Is there a bond in the 4dπ state of LiHe⁴⁺?

An electron in ℝ³ has H = −½Δ − 3/r_A − 2/r_B in atomic units, with A and B fixed R apart. In ξ = (r_A+r_B)/R and η = (r_B−r_A)/R, the level that becomes 4d in the united atom, 4dπ, has axial angular momentum m = 1, one node in ξ and one node in η. With its energy E(R), does W = E + 6/R have a well, or dip under its limit at infinite R?

Bounds are rounded outwards (lower ones down, upper ones up), with distances after "good to" rounded up. The percentage and the limit on t come from the printed numbers, and are rounded down.

3pπ and 4dπ never cross, so at large R they end at −1/2 (n = 3 on A) and −9/32 (n = 4 on A), 4dπ with parabolic numbers n₁ = 1, n₂ = 1. There W ≈ −9/32 + 4/R + 80/(3R³) (uncertified), which repels at long range through the charges 2 and 2 of the fragments.

With E = −2p²/R², 2r_Ar_B(H−E) is the sum of X = −∂(ξ²−1)∂ + 1/(ξ²−1) + p²(ξ²−1) − 5Rξ on ξ > 1 and Y = −∂(1−η²)∂ + 1/(1−η²) + p²(1−η²) − Rη on |η| < 1. X's second eigenvalue α and Y's second β grow with p and cancel at the level, so 4dπ lies above a trial energy exactly when α + β > 0 there. On Laguerre and Legendre series, X and Y are diagonal plus a sum of squares. Dropping the squares beyond a cut gives exact floors under α and β, and zeroing the coefficients beyond it gives ceilings. At R = 106, cuts at N Laguerre and L Legendre terms give:
N | L | W ≥ | W ≤ | above −9/32?
3 | 15 | −0.3420 | −0.2087 | undecided
3 | 17 | −0.2953 | −0.2259 | undecided
3 | 19 | −0.2748 | −0.2363 | yes
3 | 21 | −0.2536 | −0.2412 | yes
3 | 24 | −0.2445 | −0.2432 | yes
3 | 27 | −0.2436 | −0.2434 | yes

By the virial theorem the product RE falls as R grows, with slope −⟨−½Δ⟩. So a floor under E at R keeps W ≥ −9/32 inwards as far as (RE + 6)/(−9/32). From R = 120:
E(120) ≥ −0.298, so RW ≥ 120×(−0.298) + 6 = −29.76, good to 106.
E(106) ≥ −0.301, so RW ≥ 106×(−0.301) + 6 = −25.906, good to 93.
E(93) ≥ −0.303, so RW ≥ 93×(−0.303) + 6 = −22.179, good to 79.
E(79) ≥ −0.307, so RW ≥ 79×(−0.307) + 6 = −18.253, good to 65.
E(65) ≥ −0.312, so RW ≥ 65×(−0.312) + 6 = −14.28, good to 51.
E(51) ≥ −0.321, so RW ≥ 51×(−0.321) + 6 = −10.371, good to 37.
E(37) ≥ −0.335, so RW ≥ 37×(−0.335) + 6 = −6.395, good to 23.
E(23) ≥ −0.367, so RW ≥ 23×(−0.367) + 6 = −2.441, good to 9.
E(9) ≥ −0.507, so RW ≥ 9×(−0.507) + 6 = 1.437, which isn't negative.
These 9 steps (90 ms) prove W ≥ −9/32 for all R ≤ 120. They exclude neither a well above −9/32 nor one beyond 120. The 4/R alone would allow steps of 4/(9/32) ≈ 14.2; the first is 14, and the shortest but the last 13.

At R = 106, E ≤ −0.30009 lies at least 0.0188 under −9/32, which is at least 33.2% of the repulsion 6/106. Multiplying both charges by t and dividing R by t multiplies E by t² and the repulsion by t³, so 4dπ would dip under its limit for t < 0.332.